Four particles with a Coulomb-plus-linear potential: the lowest level of each permutation symmetry

Four particles of equal mass move in the three-dimensional continuum at zero total momentum, with H = Σpᵢ²/2m + Σv(rᵢⱼ) over 6 pairs and v(r) = r − 0.5/r. Units are ħ = m = 1. Functions of their positions are sorted by Young diagrams, from the symmetric [4] to the antisymmetric [1,1,1,1]. Bound the bottom E of the spectrum for each diagram. Which orderings follow?

Bounds and ranges are rounded outwards (lower ends down, upper ends up). Gaps come from the printed numbers.

Pairs. At zero total momentum H is the sum over pairs of ap² + v with a = 2/4 (Hall–Post), so an even pair is above that operator's lowest even level, and an odd pair above its lowest odd one. These are at least 1.278 and 2.333. On average, even pairs outnumber odd ones by the diagram's content, Σ(column − row).
Stars. H is also half the sum, over each choice of a central particle, of the others moving independently around it in ap² + v with a = 1/3 (Lévy-Leblond). They must fill its levels as if each column of the diagram were one kind of fermion. Let Fₙ be the sum of the lowest n states; labels such as 1p count the levels within a partial wave. A column of length n then contributes [(4 − n)Fₙ + nFₙ₋₁]/2. The lowest states are at or above 0.939 (1s) and 1.943 (1p ×3).
diagram | content | even, odd pairs | pairs: E ≥
[4] | 6 | 6, 0 | 7.66
[3,1] | 2 | 4, 2 | 9.77
[2,2] | 0 | 3, 3 | 10.83
[2,1,1] | −2 | 2, 4 | 11.88
[1,1,1,1] | −6 | 0, 6 | 13.99
Stars beat pairs for none of these; for [1,1,1,1] they give 2 F₃ ≥ 9.65.

Upper bounds come from one determinant for each column, a product that has exactly that symmetry because the columns fill nested sets of oscillator orbitals, the lowest being exp(−r²/2s), filled in the order x, y, z, xx, xy, xz, yy, …. With Q quanta, their internal kinetic energy is (Q + 4.5)/2s, and their potential energy is a sum of Talmi integrals Iₖ, the means of v in the densities r²ᵏ exp(−r²/2s). As v is concave in r², any tangent α + λr² lies above it, and that solvable problem bounds E from the same side (envelope theory). The gap to the best lower bound is relative to the trial state's kinetic energy.
diagram | Q | ⟨V⟩ | s | E ≤ | envelope: E ≤ | gap
[4] | 0 | 6I₀ | 0.45 | 7.86 | 9.39 | 4.0%
[3,1] | 1 | 4I₀ + 2I₁ | 0.518 | 10.01 | 11.41 | 4.5%
[2,2] | 2 | (11/4)I₀ + (5/2)I₁ + (3/4)I₂ | 0.573 | 11.94 | 13.23 | 20%
[2,1,1] | 2 | 2I₀ + 4I₁ | 0.574 | 12.08 | 13.23 | 3.5%
[1,1,1,1] | 3 | 6I₁ | 0.621 | 14.08 | 14.91 | 1.5%

What follows. The bounds order 9 of the 10 pairs of diagrams, through chains of these steps: [4] is below [3,1]; [3,1] is below [2,2] and [2,1,1]; [2,2] and [2,1,1] are below [1,1,1,1]. The step from [4] to [3,1] costs between 1.91 and 2.35.